Classical Heisenberg spins on the rectangular lattice, with J₁, J₂, J₄, J₅ and J₆

The infinite rectangular lattice consists of the integer points (x, y), with metric R² = x² + 2y². Each site has a classical unit vector S in three dimensions, and H = Σ J Sᵢ·Sⱼ, counting each pair once, with couplings labelled by symmetry class.

class | R² | example | pairs per site
1 | 1 | (0,0) to (1,0) | 1
2 | 2 | (0,0) to (0,1) | 1
4 | 4 | (0,0) to (2,0) | 1
5 | 6 | (0,0) to (2,1) | 2
6 | 8 | (0,0) to (0,2) | 1

Bound the ground-state energy per site, E₀, for (J₁, J₂, J₄, J₅, J₆) = (8, 3, 3, −2, 1), (4, 1, 2, −1, 1), (−4, −1, 2, −1, 2) and (−5, −2, 1, −2, 1).

Decimal bounds are rounded outwards (lower ones down, upper ones up). The field that saturates the spins is rounded up, and gaps come from the printed bounds.

The Luttinger–Tisza method relaxes |S| = 1 on every site to ⟨|S|²⟩ = 1 on average. The energy is then a quadratic form in Fourier modes, so E₀ ≥ min λ(k), where λ is Λ = ½ Σ J e^(ik·r), summed over the separations r. Here k·r = ux + vy.
Λ = J₁ cos u + J₂ cos v + J₄ cos 2u + 2J₅ cos 2u cos v + J₆ cos 2v

Symmetric points of the zone give:
k₁ = (0°, 0°): J₁ + J₂ + J₄ + 2J₅ + J₆
k₂ = (180°, 0°): J₂ + J₄ + 2J₅ + J₆ − J₁
k₃ = (0°, 180°): J₁ − J₂ + J₄ − 2J₅ + J₆
k₄ = (180°, 180°): J₄ + J₆ − J₁ − J₂ − 2J₅

For (8, 3, 3, −2, 1), in terms of each class's mean C = ⟨Sᵢ·Sⱼ⟩, the energy per site is E = 8C₁ + 3C₂ + 3C₄ − 4C₅ + C₆ ≥ −19. A squared sum of the spins a, b, c, … of a cluster is never negative, and averaging it over the cluster's symmetry images constrains these means. Brackets give the classes of its pairs. Elaborate squares can do better than simple ones, but are listed only where they match the best bound from λ.
On the straight row a (0,0), b (1,0), c (2,0) [ab, bc in class 1; ac in 4], L₁ = ⟨|a + b + c|²⟩ = 3 + 4C₁ + 2C₄ ≥ 0.
On the 4-site cluster a (0,−1), b (0,0), c (2,0), d (0,1) [ab, bd in 2; bc in 4; ac, cd in 5; ad in 6], ⟨|a + b − c + d|²⟩ = 4 + 4C₂ − 2C₄ − 4C₅ + 2C₆, so L₂ = 2 + 2C₂ − C₄ − 2C₅ + C₆ ≥ 0. So E + 11 = 2L₁ + L₂ + (1 + C₂) + 2(1 − C₅) ≥ 0.
In floating point, λ = 11, −5, 13, −3 at the symmetric points. A numerical search suggests the line k = (q, 180°). Along it, with t = cos q, λ = 14t² + 8t − 9, which is least at t = −2/7, where it is −71/7. The least found is −71/7, at k = (106.6°, 180°). A grid of N steps along each reciprocal period misses at most B(2π/N)²/8, where B sums bounds on Λ's second derivatives in those phases. With B = 47, the grids N = 8, 64, 8192 (refined only where needed, in interval arithmetic) have the least λ = −9, −10.1426, −10.14286, and so prove E₀ ≥ −12.7, −10.200, −10.1429.
Coplanar spins at azimuth k·r on the site at r, with k = (106.6°, 180°), all at polar angle 90° (as whenever none is given), have C = (−0.28569, −1, −0.83676, 0.83676, 1) and E ≤ −10.1428. So −10.1429 ≤ E₀ ≤ −10.1428. Relative to the size of the upper bound, the gaps were 87% (bonds), 8.5% (squares) and 0.00099% (Luttinger–Tisza, all from the grid and rounding). The lower bound used only ⟨|S|²⟩ = 1, so it holds for every mode. The uniform mode has eigenvalue 11, so at magnetization M, E ≥ −10.1429 + 21.1429M², and a field h ≥ 42.29, which adds −hM, saturates the spins.

For (4, 1, 2, −1, 1), E = 4C₁ + C₂ + 2C₄ − 2C₅ + C₆ ≥ −10.
On (0,0), (2,1), (0,2) [ab, bc in 5; ac in 6], L₃ = ⟨|a − b + c|²⟩ = 3 − 4C₅ + 2C₆ ≥ 0. So E + 21/4 = L₁ + (1/2)L₂ + (1/4)L₃ + (1/2)(1 + C₄) ≥ 0.
Here λ = 6, −2, 8, 0 at the symmetric points. The least found is −4.7112, at k = (107.5°, 131.2°). With B = 27, the grids N = 8, 64, 8192 have the least λ = −4.1213, −4.7085, −4.7112, and so prove E₀ ≥ −6.3, −4.742, −4.7113.
Coplanar spins with k = (107.5°, 131.2°) have C = (−0.30071, −0.65869, −0.81915, 0.53957, −0.13226) and E ≤ −4.7112. So −4.7113 ≤ E₀ ≤ −4.7112. The gaps were 112% (bonds), 11% (squares) and 0.0021% (Luttinger–Tisza, all from the grid and rounding).

For (−4, −1, 2, −1, 2), E = −4C₁ − C₂ + 2C₄ − 2C₅ + 2C₆ ≥ −11.
On the sites of L₁, L₄ = ⟨|a − b + c|²⟩ = 3 − 4C₁ + 2C₄ ≥ 0.
On the straight row a (−1,0), b (0,0), c (1,0), d (2,0) [ab, bc, cd in 1; ac, bd in 4; ad in a further class 7′, with R² = 9], ⟨|a − 2b + 2c − d|²⟩ = 10 − 16C₁ + 8C₄ − 2C₇′, so 5 − 8C₁ + 4C₄ − C₇′ ≥ 0. On the straight row a (−2,0), b (0,0), c (1,0), d (2,0) [bc, cd in 1; ab, bd in 4; ac in 7′; ad in a further class 10, with R² = 16], ⟨|a − 2b + 3c − 2d|²⟩ = 18 − 24C₁ + 4C₄ + 6C₇′ − 4C₁₀, so 9 − 12C₁ + 2C₄ + 3C₇′ − 2C₁₀ ≥ 0. On a (0,−1), b (−2,0), c (0,0), d (2,0), e (0,1) [ac, ce in 2; bc, cd in 4; ab, ad, be, de in 5; ae in 6; bd in 10], ⟨|3a − b − c − d + 3e|²⟩ = 21 − 12C₂ + 4C₄ − 24C₅ + 18C₆ + 2C₁₀ ≥ 0. Adding these three with weights 3, 1 and 1 cancels C₇′ and C₁₀ and leaves 45 − 36C₁ − 12C₂ + 18C₄ − 24C₅ + 18C₆ ≥ 0, or L₅ = 15 − 12C₁ − 4C₂ + 6C₄ − 8C₅ + 6C₆ ≥ 0. So E + 5 = (1/4)L₄ + (1/4)L₅ + (1/2)(1 + C₆) ≥ 0.
Here λ = −3, 5, 3, 11 at the symmetric points. The least found is −5, at k = (60°, 90°).
Coplanar spins with k = (60°, 90°) have C = (1/2, 0, −1/2, 0, −1) and E = −5. So E₀ = −5. The gaps were 120% (bonds) and 0 (squares).

For (−5, −2, 1, −2, 1), E = −5C₁ − 2C₂ + C₄ − 4C₅ + C₆ ≥ −13.
On the sites of L₁, ⟨|2b − a − c|²⟩ = 6 − 8C₁ + 2C₄, so L₆ = 3 − 4C₁ + C₄ ≥ 0.
On the sites of L₃, ⟨|2b − a − c|²⟩ = 6 − 8C₅ + 2C₆, so L₇ = 3 − 4C₅ + C₆ ≥ 0. So E + 9 = L₆ + L₇ + (1 − C₁) + 2(1 − C₂) ≥ 0.
Here λ = −9, 1, 3, 13 at the symmetric points. The least found is −9, at k₁.
Collinear spins with k = (0°, 0°) have C = (1, 1, 1, 1, 1) and E = −9. So E₀ = −9. The gaps were 44% (bonds) and 0 (squares).